Temple and Schur bounds for Cr₂Cu₂ as a butterfly

Sites 1, 2 are Cr³⁺ (s = 3/2); sites 3, 4 are Cu²⁺ (s = 1/2). H = Σ J Sᵢ·Sⱼ over 5 bonds (model values, cm⁻¹):
J = 20 on 1–2
J = 10 on 1–3, 1–4, 2–3
J = 9 on 2–4
Bound E(S), the lowest energy of total spin S, and find the ground state's spin.

Bounds are rounded outwards (lower ones down, upper ones up), and the terms of Schur's sum are rounded up. Errors and differences come from the printed numbers.

With S(…) summing spins, H is H₀ = 20 S₁·S₂ + 10 S(1,2)·S(3,4) plus V = −S₂·S₄. If S(1,2) and S(3,4) have spins a and b, H₀ has Kambe's levels ε = 5 a(a+1) − 5 b(b+1) + 5 S(S+1) − 75. Also −S₂·S₄ ≥ −(3/2)×(1/2) = −0.75.

By Weyl, a sector's nth level is at least its nth ε − 0.75; ρ is this bound for n = 2. Its first Kambe state has ⟨H⟩ = η ≥ E, where each bond of V adds J × projection factors × the dot product of the groups it joins. V's squared elements w to other states follow from 6j symbols, and only nonzero ones are listed. Temple gives E ≥ η − Σw/(ρ − η) if η < ρ. The Schur complement gives E ≥ L if L < ρ and Σ w/(ε − 0.75 − L) ≤ η − L.

S = 1, 4 multiplets: (a, b) = (0, 1) at ε = −75, (1, 1) at −65, (1, 0) at −55, (2, 1) at −45.
  η = −75 + 0 = −75, and ρ = −65.75.
  To (1, 1) at −65: w = 5/8 = 0.625
  To (1, 0) at −55: w = 5/16 = 0.3125
  Temple: E ≥ −75 − 0.9375/9.25 ≥ −75.1014.
  Schur: L = −75.0832 works, as 0.625/9.3332 + 0.3125/19.3332 ≤ 0.06697 + 0.01617 = 0.08314 ≤ 0.0832.

S = 0, 2 multiplets: (a, b) = (0, 0) at ε = −75, (1, 1) at −75.
  η = −75 + 0 = −75. The lowest ε is degenerate, so Weyl's E ≥ −75.75 stands.

Diagonalization certifies −75.074651 ≤ E(1) ≤ −75.074650. Errors from that upper end, relative to η − E ≈ −75 + 75.07465 = 0.07465, with Schur and Ritz keeping the lowest Kambe states exactly:
  Weyl: ≥ −75.75 (905%)
  Temple: ≥ −75.1014 (36%)
  1 state: ≥ −75.0832 (11%), ≤ −75 (100%)
  2 states: ≥ −75.07524 (0.79%), ≤ −75.0606 (19%)
  3 states: ≥ −75.074652 (<0.01%), ≤ −75.074638 (0.016%)

For other spins Weyl gives E(2) ≥ −45.75 from (1, 1), E(3) ≥ 4.25 from (2, 1), E(4) ≥ 74.25 from (3, 1). That leaves S = 0 and 1 open. With every sector diagonalized, E(0) ≤ −75.74999 and any other spin has E ≥ −75.074651, so 0 is lowest, by at least 0.675339 cm⁻¹.